Consistent marginals for a spin-½ chain with XXZ, XYY and YY terms

Each site n ∈ ℤ has a spin ½, with Pauli matrices Xₙ, Yₙ, Zₙ, and

H = Σₙ [XₙXₙ₊₁Zₙ₊₂ − XₙYₙ₊₁Yₙ₊₂ + 1.5 YₙYₙ₊₁].

Bound the ground-state energy per site, e, by requiring a cluster's density matrix to look translation invariant.

Gaps and percentages come from the printed, rounded numbers, unless stated otherwise.

On sites 1, 2, 3, sharing each term equally among its copies gives

K = X₁X₂Z₃ − X₁Y₂Y₃ + (3/4) (Y₁Y₂ + Y₂Y₃),

whose translates add up to H. The lowest of the 8 levels of K is −3. So e ≥ −3 (bounds are verified and rounded outwards). Averaged over translations, the true state has the same reduced density matrix (marginal) on sites 1, 2 and on 2, 3, and minimizing ⟨K⟩ under that condition raises the bound to −2.5. To see what matters, each row below requires one more operator to have the same mean on all its copies in the cluster. Each was picked for its gain and simplicity, from up to 13 tried at that step.

operator | copies' means in the previous optimal density matrix | e ≥ | part of the full gain so far
Xₙ | −0.80, 0.00, 0.00 | −2.651 | 70%
ZₙXₙ₊₁ | 0.26, −0.34 | −2.5 | 100%

The multipliers of these conditions add terms that cancel between translates. Rounded, they give the certificate

K′ = X₁X₂Z₃ − X₁Y₂Y₃ + 0.75 Y₁Y₂ + 0.75 Y₂Y₃ − 0.5 X₁ + 0.5 X₃ + 0.5 Z₁X₂ − 0.5 Z₂X₃.

The lowest of the 8 levels of K′ is −2.5. So e ≥ −2.5.

On sites 1…4, equal shares give −2.343, and equal marginals on 1, 2, 3 and on 2, 3, 4 give −1.890.

operator | copies' means in the previous optimal density matrix | e ≥ | part of the full gain so far | lost if only this row is dropped (from unrounded values)
Xₙ | −0.88, −0.36, 0.00, 0.45 | −2.036 | 68% | 37%
ZₙXₙ₊₁ | −0.26, −0.15, −0.42 | −2.006 | 74% | 6%
XₙXₙ₊₁ | −0.26, −0.15, 0.18 | −1.989 | 78% | 7%
YₙYₙ₊₁ | −0.74, −0.88, −0.73 | −1.969 | 83% | 9%
XₙYₙ₊₁Yₙ₊₂ | 0.39, 0.28 | −1.958 | 85% | 5%
XₙZₙ₊₂ | −0.05, 0.15 | −1.939 | 89% | 4%

Rounded, the multipliers of these conditions give

K″ = 0.5 X₁X₂Z₃ + 0.5 X₂X₃Z₄ − 0.22 X₁Y₂Y₃ − 0.78 X₂Y₃Y₄ + 0.54 Y₁Y₂ + 0.14 Y₂Y₃ + 0.82 Y₃Y₄ − 0.04 X₁ − 0.58 X₂ + 0.38 X₃ + 0.24 X₄ + 0.04 Z₁X₂ + 0.1 Z₂X₃ − 0.14 Z₃X₄ − 0.14 X₂X₃ + 0.14 X₃X₄ − 0.18 X₁Z₃ + 0.18 X₂Z₄.

The lowest of the 16 levels of K″ is −1.9489. So e ≥ −1.949. The last row's −1.939 uses the multipliers before rounding, and the full −1.890 uses all the conditions, in separate certificates.

Matrix-product states of bond dimension χ give e ≤ −1.650 (χ = 2), −1.719 (χ = 4) and −1.783 (χ = 8 to 32). The best product state found has −1.642, so the correlation energy is about 0.141. The table's three lower bounds impose no condition, equal means for the terms of H, and equal marginals. The gap from the third to −1.783 is given relative to the correlation energy.

cluster | states | no condition | terms of H | marginals | gap | time
1, 2, 3 | 8 | −3 | −2.803 | −2.5 | 509% | 0.3 s
1…4 | 16 | −2.343 | −2.185 | −1.890 | 76% | 0.01 s
1…5 | 32 | −2.080 | −2.011 | −1.876 | 66% | 0.02 s
1…6 | 64 | −2.051 | −1.918 | −1.876 | 66% | 0.09 s
1…7 | 128 | −1.950 | −1.860 | −1.808 | 18% | 2 s

Hence −1.808 ≤ e ≤ −1.783. The lower bound comes from the marginals on sites 1…7, by a separate certificate that is not printed. On sites 1…7, operators outside H close 68% of the gap left at −1.860.

uncertified mean | optimum on 3 spins | on 7 | trial state
XₙXₙ₊₁Zₙ₊₂ | −1.000 | −0.309 | −0.257
XₙYₙ₊₁Yₙ₊₂ | 0.000 | 0.231 | 0.241
YₙYₙ₊₁ | −1.000 | −0.846 | −0.857
Xₙ | 0.000 | −0.225 | −0.236
ZₙXₙ₊₁ | 0.000 | −0.079 | −0.080

The optimum has entropy under 0.01 bits on sites 1, 2, 3 but 1.00 on 1, 2, a drop that no translation-invariant state can have. On 1…7 the drop is 0.18 bits.

With coefficient g on O = YₙYₙ₊₁, equal marginals within sites 1…6 and freshly optimized trial states with χ ≤ 16 give:

g | e ≥ | e ≤ | product state | gap | ⟨O⟩ at the optimum | in the trial state
0.375 | −1.089 | −1.014 | −0.674 | 22% | −0.240 | −0.315
0.75 | −1.279 | −1.196 | −0.972 | 37% | −0.724 | −0.662
1.5 | −1.876 | −1.783 | −1.642 | 66% | −0.848 | −0.857
2.25 | −2.535 | −2.454 | −2.352 | 79% | −0.905 | −0.922
3 | −3.227 | −3.158 | −3.079 | 87% | −0.937 | −0.952